Testing seven moments of two boson modes

The a are boson annihilation operators. Does any state have these means?
  (a) ⟨a₁†a₁⟩ = 1.35, ⟨a₂†a₂⟩ = 0.3, ⟨a₂†²a₁⟩ = 0.6, ⟨a₁†a₁a₂⟩ = −0.4, ⟨a₁†²a₁²⟩ = 0.4, ⟨a₁†a₂†a₁²⟩ = −0.1, ⟨a₁†a₂†a₁a₂⟩ = 0.05
  (b) ⟨a₁†a₁⟩ = 1.18, ⟨a₂†a₂⟩ = 0.12, ⟨a₂†²a₁⟩ = 0.34, ⟨a₁†a₁a₂⟩ = 0.06, ⟨a₁†²a₁²⟩ = 0.98, ⟨a₁†a₂†a₁²⟩ = −0.74, ⟨a₁†a₂†a₁a₂⟩ = 0.02
  (c) ⟨a₁†a₁⟩ = 0, ⟨a₂†a₂⟩ = 0.55, ⟨a₂†²a₁⟩ = 0.2, ⟨a₁†a₁a₂⟩ = 0.2, ⟨a₁†²a₁²⟩ = 0.9, ⟨a₁†a₂†a₁²⟩ = 0.3, ⟨a₁†a₂†a₁a₂⟩ = 0.1
  (d) ⟨a₁†a₁⟩ = 1.48, ⟨a₂†a₂⟩ = 0.1, ⟨a₂†²a₁⟩ = 0, ⟨a₁†a₁a₂⟩ = −0.06, ⟨a₁†²a₁²⟩ = 1.28, ⟨a₁†a₂†a₁²⟩ = −0.16, ⟨a₁†a₂†a₁a₂⟩ = 0.02

(a) For A = x₁·a₂ + x₂·a₁†a₁ + x₃·a₂†a₁ with real x, every state has ⟨A†A⟩ = xᵀMx ≥ 0. Here Mᵢⱼ is the real part of ⟨Oᵢ†Oⱼ⟩, for the operators O in A. The given means are real, so the adjoint of each operator has the same mean:
  M₁₁ = ⟨a₂†a₂⟩; M₁₂ = ⟨a₁†a₁a₂⟩; M₁₃ = ⟨a₂†²a₁⟩
  M₂₂ = ⟨a₁†a₁⟩ + ⟨a₁†²a₁²⟩; M₂₃ = ⟨a₁†a₂†a₁²⟩
  M₃₃ = ⟨a₁†a₁⟩ + ⟨a₁†a₂†a₁a₂⟩
With the given numbers, M = [[0.3, −0.4, 0.6], [−0.4, 1.75, −0.1], [0.6, −0.1, 1.4]]. No principal 2 × 2 minor is negative. Completing squares,
  20xᵀMx = (2/3)(3x₁ − 4x₂ + 6x₃)² + (7x₂ + 2x₃)² − (74/3)x₂².

The squared forms are independent, so a negative coefficient makes xᵀMx negative for some x, and no state has these means. For example, A = 4a₂ − 2a₂†a₁ + a₁†a₁ demands 5⟨a₁†a₁⟩ + 16⟨a₂†a₂⟩ − 16⟨a₂†²a₁⟩ + 8⟨a₁†a₁a₂⟩ + 4⟨a₁†a₂†a₁a₂⟩ − 4⟨a₁†a₂†a₁²⟩ + ⟨a₁†²a₁²⟩ ≥ 0, but 5·1.35 + 16·0.3 − 16·0.6 + 8·(−0.4) + 4·0.05 − 4·(−0.1) + 0.4 = −0.25.

(b) With the given numbers, M = [[0.12, 0.06, 0.34], [0.06, 2.16, −0.74], [0.34, −0.74, 1.2]]. Completing squares,
  50xᵀMx = (1/6)(6x₁ + 3x₂ + 17x₃)² + (1/426)(−273x₂ + 71x₃)² − (4860/71)x₂².

No state has these means: A = 5a₂ − 2a₂†a₁ − a₁†a₁ demands 5⟨a₁†a₁⟩ + 25⟨a₂†a₂⟩ − 20⟨a₂†²a₁⟩ − 10⟨a₁†a₁a₂⟩ + 4⟨a₁†a₂†a₁a₂⟩ + 4⟨a₁†a₂†a₁²⟩ + ⟨a₁†²a₁²⟩ ≥ 0, but 5·1.18 + 25·0.12 − 20·0.34 − 10·0.06 + 4·0.02 + 4·(−0.74) + 0.98 = −0.4.

(c) With the given numbers, M = [[0.55, 0.2, 0.2], [0.2, 0.9, 0.3], [0.2, 0.3, 0.1]]. Completing squares,
  20xᵀMx = 2(2x₁ + 3x₂ + x₃)² + (1/3)(3x₁ − 8x₂)² − (64/3)x₂².

No state has these means: A = a₂ − 3a₂†a₁ + a₁†a₁ demands 10⟨a₁†a₁⟩ + ⟨a₂†a₂⟩ − 6⟨a₂†²a₁⟩ + 2⟨a₁†a₁a₂⟩ + 9⟨a₁†a₂†a₁a₂⟩ − 6⟨a₁†a₂†a₁²⟩ + ⟨a₁†²a₁²⟩ ≥ 0, but 0.55 − 6·0.2 + 2·0.2 + 9·0.1 − 6·0.3 + 0.9 = −0.25.

(d) With the given numbers, M = [[0.1, −0.06, 0], [−0.06, 2.76, −0.16], [0, −0.16, 1.5]]. Completing squares,
  50xᵀMx = (1/5)(5x₁ − 3x₂)² + (1/75)(−8x₂ + 75x₃)² + (10151/75)x₂².

No square has a negative coefficient, which proves nothing by itself. But the means are those of (2 + 3a₁† + 2a₂† − a₁†a₂† + 4a₁†²)|0⟩, of squared norm 50.